Free energy of the spin-½ transverse-field Ising ferromagnet on the hexagonal diamond lattice with two types of bond at T = 3

The infinite hexagonal diamond lattice has sites A, B, C and D in each cell (x,y,z). With a bare letter meaning cell 0, the bonds of type 1 are the translates of A–B, A–B(−1,0,0), A–B(0,−1,0), C–D, C–D(1,0,0) and C–D(0,1,0); those of type 2 are the translates of A–D(0,0,−1) and B–C. Each site has Pauli matrices X, Y, Z, and H is the sum of −XᵢXⱼ over bonds of type 1, −2 XᵢXⱼ over bonds of type 2 and −2 Zᵢ over sites. Bound f = −T ln tr e^(−H/T) per site.

Bounds are rounded outwards (lower ones down, upper ones up). Gaps and their scale Δ come from the printed numbers, and Δ is rounded up.

Cover the lattice with copies of a tile of N sites. The product of their Gibbs states gives Nf ≤ −T ln tr e^(−H_tile/T) + ⟨cut bonds⟩ (Gibbs–Bogoliubov). For a lower bound, put bonds related by H's symmetries in one class, and divide each coupling in the tile by the share of its class that the tiles keep. H is then the mean of that tiling's symmetric images, and as f is concave in H, Nf is at least the scaled tile's free energy.

The tile 1 = B, 2 = C, 3 = D, 4 = A(0,0,1) has these levels.
even number of ↓: the characteristic polynomial has the factor E⁶ − 99E⁴ + 1347E² − 225, and the levels are −9.097, −4.009, −1, −0.411, 0.411, 1, 4.009, 9.097
odd number of ↓: −7.259, −5.848, −2.838, −2.249, 2.249, 2.838, 5.848, 7.259
With them unrounded, the trace is e^(3.03) + e^(2.42) + e^(1.95) + e^(1.34) + e^(0.95) + … ≈ 53.042, and the cut bonds average zero, so f ≤ −2.9783. Scaling 2–3 by 6 makes the trace e^(4.18) + e^(3.97) + e^(2.44) + e^(2.24) + e^(2.21) + … ≈ 160.15, so f ≥ −3.8071.

These are the bounds from the tiles found to keep the most squared coupling, with times that leave out that search.
N | bonds kept | f ≥ | f ≤ | time
4 | 3 of 8 | −3.8071 | −2.9783 | <0.01 s
8 | 8 of 16 | −3.5136 | −3.0117 | 0.03 s

Now order the sites by z, then y, then x, then letter. Give each a shield, a few earlier sites, and let h be its bonds to earlier sites plus its field. By strong subadditivity, f is at least the mean over sites of ⟨h⟩ − T[S(site and shield) − S(shield)]. Each term alone is at least −T ln λmax(R), where R is e^(−h/T) traced over the site.
A has the earlier neighbours B(−1,0,0), B(0,−1,0), D(0,0,−1), and R has eigenvalues 2.461 (×2), 2.957 (×4), 4.665 (×2). Its shield then grows by D(0,1,−1).
B has the earlier neighbour A, and R = 2.582. Its shield then grows by D(0,1,−1), D(1,0,−1), B(1,−1,0).
C has the earlier neighbour B, and R = 2.957. Its shield then grows by C(−1,0,0), C(1,−1,0), C(0,−1,0).
D has the earlier neighbours C, C(−1,0,0), C(0,−1,0), and R has eigenvalues 2.582 (×6), 3.627 (×2). Its shield then grows by D(−1,0,0).
So −(3/4) ln(4.665 × 2.582 × 2.957 × 3.627) gives f ≥ −3.65. The Markov entropy decomposition instead minimizes that mean over density matrices that agree wherever their images under H's symmetries overlap, with shields grown to k sites. Its gap to the best tiling's f ≤ −3.0117 is given relative to Δ = 1.17, the most that the best lower bound lets f lie below −T ln 2.
k | unknown averages | f ≥ | gap/Δ | time
1 | 57 | −3.4318 | 36% | 0.2 s
2 | 74 | −3.3229 | 27% | 0.1 s
3 | 137 | −3.2974 | 24% | 0.3 s
4 | 784 | −3.2425 | 20% | 3 s

These are some uncertified averages in the density matrices that attain those bounds, with a dash where none of them holds the sites.
average | k = 1 | k = 2 | k = 4
⟨XX⟩ on A, B | 0.570 | 0.509 | 0.460
⟨XX⟩ on A, D(0,0,−1) | 0.583 | 0.612 | 0.576
⟨Z⟩ on A | 0.409 | 0.421 | 0.444
⟨XX⟩ on B(−1,0,0), B(0,−1,0) | 0.836 | 0.600 | 0.416
⟨XX⟩ on B(−1,0,0), D(0,0,−1) | 0.831 | 0.503 | 0.362
⟨XX⟩ on A, D(0,1,−1) | – | 0.834 | 0.520

With translations as the only lattice symmetry, k = 3 gives −3.3481. For comparison, the high-temperature series −T ln 2 − (15/4)T⁻¹ + (163/24)T⁻³ is no bound. It is set beside the bounds on f here.
T | k = 3 ≥ | tiles ≤ | series
12 | −8.639 | −8.585 | −8.626
6 | −4.804 | −4.677 | −4.752
3 | −3.298 | −3.011 | −3.078
3/2 | −2.945 | −2.469 | −1.527
3/4 | −2.916 | −2.344 | 10.579